A particle in a hexomino

A B · ·
C D E F

A to F are unit squares. Bound the lowest eigenvalue λ of the continuum −∇² in the lettered region, with ψ = 0 on its walls. Then bound the probabilities of some well-occupied squares.

Bounds, including those on probabilities, are rounded outwards (lower ones down, upper ones up). Gaps and the probabilities' ranges come from the printed bounds.

Enlarging the region lowers λ, so the enclosing 4×2 box gives λ ≥ π²(1/16 + 1/4) ≥ 3.084. Rounding it into a disc of the same area 6 also lowers it (Faber–Krahn), so λ ≥ 2.4048²π/6 ≥ 3.028. Along a wall-to-wall chord of length ℓ, the kinetic energy is at least π²/ℓ² per unit probability. Summed over the axis-parallel chords through a point, 1/ℓ² is 1/16 + 1/4 = 5/16 in C and D; 1/4 + 1/4 = 1/2 in A and B; 1/16 + 1 = 17/16 in E and F. So λ ≥ 5π²/16 ≥ 3.084.

The inscribed 2×2 rectangle ABCD gives λ ≤ π²/2 ≤ 4.935. A better trial state mixes the normalized ground states of two rectangles, each extended by zero: u₁ on ABCD (2×2, level 4.935) and u₂ on CDEF (4×1, level 10.49). Where they overlap, (∫uᵢuⱼ, ∫∇uᵢ·∇uⱼ) is (0.360, 1.12) for u₁u₂. These are rounded to the safe side, and ψ = 10u₁ + u₂ has ∫ψ² ≥ 108.2 and ∫|∇ψ|² ≤ 526.39, so λ ≤ 4.865.

Hersch's method gives each shared edge its own number p, and adds p∫ψ² over that edge to the energy on one side and −p∫ψ² on the other, which changes nothing in total. Each square then separates into intervals with these Robin coefficients at their ends (∞ at walls), and λ is at least the lowest square's level. The table gives each interval's two coefficients and its ground state, with rounded constants and coordinates measured within the square, and adds up the exact levels, each rounded down.

square | x ends: ground state | y ends: ground state | level ≥
A | (∞, −0.19): sin(1.44x) | (0.02, ∞): sin(1.58(1−y)) | 2.07 + 2.50 = 4.57
B | (0.19, ∞): sin(1.68(1−x)) | (−0.34, ∞): sin(1.32(1−y)) | 2.83 + 1.73 = 4.56
C | (∞, −0.15): sin(1.47x) | (∞, −0.02): sin(1.56y) | 2.15 + 2.42 = 4.57
D | (0.15, 2.3): sin(1.21(1−x) + 0.48) | (∞, 0.34): sin(1.76y) | 1.46 + 3.10 = 4.56
E | (−2.3, 2.34): sinh(2.30(1−x) + 2.4) | (∞, ∞): sin(πy) | −5.29 + 9.86 = 4.57
F | (−2.34, ∞): sinh(2.29(1−x)) | (∞, ∞): sin(πy) | −5.26 + 9.86 = 4.60

Hence λ ≥ 4.56, set by B and D. Subdividing tightens this. Each row below uses the optimal p on its grid for the lower bound, and Rayleigh–Ritz with piecewise biquadratic functions for the upper one. Graded parts grow as 1:3:5:… from both ends.

parts per side | numbers p | functions | lower | upper | gap/upper | time
1 | 6 | 13 | 4.57 | 4.77 | 4.2% | 4 ms
2 equal | 36 | 73 | 4.623 | 4.714 | 1.9% | 7 ms
4 equal | 168 | 337 | 4.662 | 4.705 | 0.91% | 20 ms
8 equal | 720 | 1441 | 4.682 | 4.702 | 0.43% | 50 ms
8 graded | 720 | 1441 | 4.6905 | 4.6996 | 0.19% | 50 ms
16 graded | 2976 | 5953 | 4.6965 | 4.6992 | 0.057% | 0.2 s

The certificate's 4.56 closes 91% of the gap between the chords' 3.084 and the upper bound 4.6992.

Add a potential ±v where the ground state has probability P. As a trial state it gives λ(±v) ≤ λ ± vP, so with λ ≤ 4.6992, Hersch's lower bounds on λ(+v) and λ(−v) confine P.

place | v | λ(+v) ≥ | λ(−v) ≥ | proved range of P | best trial state
D | 0.5 | 4.8410 | 4.5386 | 28.3% to 32.2% | 30.2%
B | 0.5 | 4.8131 | 4.5693 | 22.7% to 26.0% | 24.4%
C | 0.5 | 4.8039 | 4.5784 | 20.9% to 24.2% | 22.6%
A | 0.5 | 4.8000 | 4.5821 | 20.1% to 23.5% | 21.8%